Pairing of 6 active neutrons in orbits of a spherical Nilsson potential: quasi-spin bounds

Above a frozen core, the model keeps five levels (1d5/2, 0g7/2, 2s1/2, 1d3/2, 0h11/2) at ε = 0, 1, 2, 2.4, 3.5 MeV, with room for Ω = 3, 4, 1, 2, 6 time-reversed pairs. All 6 neutrons are paired (seniority 0). With p_j pairs in level j, and S₊ = Σ S_j₊ creating a pair in any state,
H = 2 p₂ + 4 p₃ + 4.8 p₄ + 7 p₅ − G S₊S₋, G = 0.4 MeV.
Bound the lowest energy E in this sector.

Bounds are rounded outwards (lower ones down, upper ones up), and the terms that go into them to the safe side. Gaps come from the printed numbers, unless stated otherwise.

The levels are quasi-spins 3/2, 2, 1/2, 1, 3, with S_j₊S_j₋ = p_j(Ω_j − p_j + 1). The Fermi sea p = (3, 0, 0, 0, 0) gives E ≤ 0 − 0.4·(3·1) = −1.2. The total quasi-spin is ≤ 8, so its Casimir gives S₊S₋ ≤ 3·14 = 42 and E ≥ 0 − 0.4·42 = −16.8. The state φ that attains 42 fills each level to 3/16, and has energy (3/16)·63.6 − 16.8 ≤ −4.87.

Cooper pairs as bosons. Since p_j ≥ S_j₊S_j₋/Ω_j, Cauchy–Schwarz shows that each pair has at least the energy z, for any z < 0 with G Σ Ω_j/(2ε_j − z) ≤ 1. At z = −3.564 that sum is 0.4·(3/3.564 + 4/5.564 + 1/7.564 + 2/8.364 + 6/10.564) < 1, so E ≥ 3·(−3.564) ≥ −10.70.

Cauchy–Schwarz. With weights w = 0.259, 0.299, 0.065, 0.115, 0.262 of sum 1, S₊S₋ ≤ Σ S_j₊S_j₋/w_j, so H ≥ Σ f_j(p_j) with convex f_j:
f₁ = −(0.4/0.259) p(4 − p), increments −4.63, −1.54, 1.54
f₂ = 2 p − (0.4/0.299) p(5 − p), increments −3.35, −0.68, 2.00, 4.68
f₃ = 4 p − (0.4/0.065) p(2 − p), increments −2.15
f₄ = 4.8 p − (0.4/0.115) p(3 − p), increments −2.16, 4.80
f₅ = 7 p − (0.4/0.262) p(7 − p), increments −2.16, 0.89, 3.95, 7.00, 10.05, 13.11
The 3 smallest increments end at −2.16 (next: −2.16) and give p = (1, 1, 0, 0, 1), so E ≥ −4.634 − 3.352 + 0 + 0 − 2.161 ≥ −10.15.

Two-level pieces. Write H as a sum of four pieces, each with one step of the spectrum and a share of G, so that E is at least the sum of their minima. With q pairs above level k, a piece is tridiagonal in q, for two quasi-spins that Perron–Frobenius makes maximal.
k | piece | quasi-spins | q | lowest ≥
1 | 2 q − 0.148 S₊S₋ | 3/2, 13/2 | 0 to 3 | −2.271
2 | 2 q − 0.124 S₊S₋ | 7/2, 9/2 | 0 to 3 | −3.075
3 | 0.8 q − 0.044 S₊S₋ | 4, 4 | 0 to 3 | −1.157
4 | 2.2 q − 0.084 S₊S₋ | 5, 3 | 0 to 3 | −2.444
Piece 1 has diagonal (−0.444, −0.516, 0.004, 1.116) and off-diagonal −0.148·(√39, √96, √99). Shifted by 2.271, its pivots are 1.83, 1.29, 0.642, 0.0076 > 0.
Piece 2 has diagonal (−1.86, −0.604, 1.148, 3.396) and off-diagonal −0.124·(√135, √192, √147). Shifted by 3.075, its pivots are 1.22, 0.763, 0.352, 0.042 > 0.
Piece 3 has diagonal (−0.792, −0.168, 0.632, 1.608) and off-diagonal −0.044·(12, 14, 12). Shifted by 1.157, its pivots are 0.365, 0.225, 0.104, 0.087 > 0.
Summing all four, E ≥ −8.95.

Barta. No off-diagonal element of H is positive, so E is at least the least local energy Hψ/ψ of any ψ > 0. With the amplitude Π x_j^p_j on each placement of the 3 pairs, Hψ/ψ = Σ 2ε_j p_j − G[3 + (Σ p_j/x_j)(Σ (Ω_j − p_j) x_j)]. For x = 1, 0.64, 0.466, 0.428, 0.337, the five lowest of the 29 fillings p and the highest are
(0, 0, 0, 0, 3): 21 − 0.4·(3 + 8.9021·7.893) ≥ −8.306
(0, 0, 1, 0, 2): 18 − 0.4·(3 + 8.0807·7.764) ≥ −8.296
(0, 3, 0, 0, 0): 6 − 0.4·(3 + 4.6875·6.984) ≥ −8.295
(0, 2, 1, 0, 0): 8 − 0.4·(3 + 5.271·7.158) ≥ −8.292
(3, 0, 0, 0, 0): 0 − 0.4·(3 + 3·5.904) ≥ −8.285
(2, 0, 0, 0, 1): 7 − 0.4·(3 + 4.9674·6.567) ≥ −7.249
So E ≥ −8.306.

The projected BCS state (S₁₊ + 0.66 S₂₊ + 0.47 S₃₊ + 0.42 S₄₊ + 0.32 S₅₊)³|0⟩/3! has a squared norm of about 24.2, the t³ coefficient of (1 + t)³ (1 + 0.4356 t)⁴ (1 + 0.2209 t) (1 + 0.1764 t)² (1 + 0.1024 t)⁶. It has ⟨p⟩ ≈ 1.32, 0.951, 0.131, 0.213, 0.381 and, from unrounded values, Σ 2ε_j⟨p_j⟩ ≤ 6.11507 and ⟨S₊S₋⟩ ≥ 34.93403, so E ≤ 6.11507 − 0.4·34.93403 ≤ −7.8585. Barta's least and greatest local energies Hψ/ψ for a converged ψ > 0 (29 components, 20 ms) give −7.8631 ≤ E ≤ −7.8630, with ⟨p⟩ ≈ 1.32, 0.944, 0.131, 0.213, 0.390. That upper bound is a gain of 6.663 MeV on the sea, of which this projected state misses 0.068%.

The column G = 0.4 gives the gap from each lower bound above to −7.8630, as a share of that gain. The other two use their own gains, and retuned, unrounded bounds.
method | G = 0.1 | G = 0.4 | G = 1.6 | time
Casimir | 2152% | 134% | 22% | <1 ms
bosons | 37% | 43% | 14% | 0.1 s
Cauchy–Schwarz | 3.6% | 34% | 19% | 50 ms
two-level pieces | 210% | 16% | 0.62% | 60 ms
Barta | 129% | 6.6% | 0.23% | 20 ms